Re²³⁺ with a weaker or stronger exclusion principle

Re²³⁺ (tellurium-like rhenium) has 52 electrons and a fixed nucleus, with H = Σᵢ(−½∇ᵢ² − 75/rᵢ) + W (continuum, nonrelativistic, atomic units), where W sums 1/rᵢⱼ over 1326 pairs. Suppose that the electrons were fermions with g spin states: g = 2 is the real case, and g = 52 has the same lowest energy as bosons. Bound the lowest energy E(g) for g = 1, 2, 4, 5, 8 and 52.

Bounds on energies and on their ratios are rounded outwards (lower ones down, upper ones up). Gaps and percentages come from the printed numbers.

Without W, shell n holds gn² particles at −2812.5/n²:

g | shell populations | Σ 1/(2n²) | E(g) ≥
1 | 1, 4, 9, 16, 22 | 61/25 | −13725
2 | 2, 8, 18, 24 | 15/4 | −21094
4 | 4, 16, 32 | 52/9 | −32500
5 | 5, 20, 27 | 13/2 | −36563
8 | 8, 32, 12 | 26/3 | −48750
52 | 52 | 26 | −146250

Smearing the 52 electrons to Gaussians of width s lowers their repulsion, and their difference from a screening charge (charges q shaped like exp(−r²/a²)) has a positive Coulomb energy. Dropping that square gives Onsager's inequality W ≥ Σᵢu(rᵢ) − D, with u(r) = maxₛ[Σq erf(r/√(a² + s²))/r − 1/(√(2π)s)] and D = ΣΣqq′/√(π(a² + a′²)). That leaves independent electrons, whose lowest levels we add up. This holds for every g, with g(2l + 1) places in each level of −½∇² − 75/r + u.

For g = 1, (q, a) = (1.8, 0.032), (6, 0.091), (15.6, 0.23), (28.5, 0.59) gives D ≤ 3072.75 and, per electron, the lower bounds 1s −2581.82, 2s −508.06, 2p³ −500.41, 3s −160.61, 3p³ −156.07, 3d⁵ −147.07, 4s −61.39, 4p³ −58.87, 4d⁵ −53.94, 4f⁷ −46.89, 5s −27.92, 5p³ −26.61, 5d⁵ −24.10, 5f⁷ −20.61, 5g⁶ −16.40, so E(1) ≥ −7262.13 − 3072.75 ≥ −10335. Hartree–Fock for 1s 2s 2p³ 3s 3p³ 3d⁵ 4s 4p³ 4d⁵ 4f⁷ 5s 5p³ 5d⁵ 5f⁷ 5g⁶ gives E(1) ≤ −10207.

For g = 2, (q, a) = (1.8, 0.02), (5.5, 0.056), (16.1, 0.14), (28.5, 0.39) gives D ≤ 4778.05 (the unrounded sum of self-energies near 64.6, 216, 739, 831 and cross terms near 188, 231, 148, 663, 449, 1250) and, per electron, the lower bounds 1s² −2459.92, 2s² −432.09, 2p⁶ −417.09, 3s² −120.95, 3p⁶ −113.71, 3d¹⁰ −99.83, 4s² −44.09, 4p⁶ −40.91, 4d¹⁰ −35.00, 4f⁶ −27.22, so E(2) ≥ −11055.98 − 4778.05 ≥ −15835. Hartree–Fock for [Kr] 4d¹⁰ 4f⁶ gives E(2) ≤ −15564.

For g = 4, (q, a) = (3, 0.016), (12.3, 0.057), (22.7, 0.17), (13.9, 0.27) gives D ≤ 7677.42 and, per electron, the lower bounds 1s⁴ −2282.08, 2s⁴ −339.30, 2p¹² −313.40, 3s⁴ −82.60, 3p¹² −73.03, 3d¹⁶ −55.68, so E(4) ≥ −16343.96 − 7677.42 ≥ −24022. Hartree–Fock for 1s⁴ 2s⁴ 2p¹² 3s⁴ 3p¹² 3d¹⁶ gives E(4) ≤ −23504.

For g = 5, (q, a) = (2.4, 0.013), (3.9, 0.031), (15.9, 0.069), (29.5, 0.22) gives D ≤ 8507.05 and, per electron, the lower bounds 1s⁵ −2218.86, 2s⁵ −318.18, 2p¹⁵ −287.84, 3s⁵ −79.11, 3p¹⁵ −69.20, 3d⁷ −52.35, so E(5) ≥ −18802.80 − 8507.05 ≥ −27310. Hartree–Fock for 1s⁵ 2s⁵ 2p¹⁵ 3s⁵ 3p¹⁵ 3d⁷ gives E(5) ≤ −26701.

For g = 8, (q, a) = (3.5, 0.012), (5.1, 0.027), (27.6, 0.076), (15.6, 0.24) gives D ≤ 11820.38 and, per electron, the lower bounds 1s⁸ −2041.00, 2s⁸ −251.38, 2p²⁴ −211.65, 3s⁸ −66.71, 3p⁴ −56.50, so E(8) ≥ −24178.32 − 11820.38 ≥ −35999. Hartree–Fock for 1s⁸ 2s⁸ 2p²⁴ 3s⁸ 3p⁴ gives E(8) ≤ −35089.

For g = 52, (q, a) = (2.2, 0.0067), (13.6, 0.013), (25.8, 0.024), (10.3, 0.044) gives D ≤ 47377.57 (the unrounded sum of self-energies near 288, 5676, 11065, 962 and cross terms near 2308, 2570, 574, 14506, 3445, 5983) and, per electron, the lower bounds 1s⁵² −927.31, so E(52) ≥ −48220.12 − 47377.57 ≥ −95598. Hartree–Fock for 1s⁵² gives E(52) ≤ −91669. By hand, 52 copies of exp(−ζr) with ζ = 75 − 5 × 51/16 = 59.0625 give −52ζ²/2 ≤ −90697.

Each gap, split by evaluating the steps in the determinant, against its exchange and self-interaction energy X (uncertified):

g | gap | gap/upper bound's size | smearing loss | dropped square | the rest | X | gap/X
1 | 128 | 1.3% | 47 | 80 | 1 | 227 | 0.56
2 | 271 | 1.7% | 118 | 149 | 4 | 286 | 0.95
4 | 518 | 2.2% | 232 | 281 | 5 | 365 | 1.4
5 | 609 | 2.3% | 272 | 332 | 5 | 385 | 1.6
8 | 910 | 2.6% | 398 | 504 | 8 | 457 | 2.0
52 | 3929 | 4.3% | 1545 | 2347 | 37 | 920 | 4.3

Thomas–Fermi theory would make E proportional to g^(2/3), which ratios of the bounds can test.

g | (g/2)^(2/3) | E(g)/E(2), certified | that scaling is
1 | 0.630 | 0.644 to 0.665 | too small
4 | 1.587 | 1.484 to 1.544 | too large
5 | 1.842 | 1.686 to 1.755 | too large
8 | 2.520 | 2.215 to 2.313 | too large
52 | 8.776 | 5.789 to 6.143 | too large

So the exclusion principle costs Re²³⁺ between 75834 and 80034 hartree.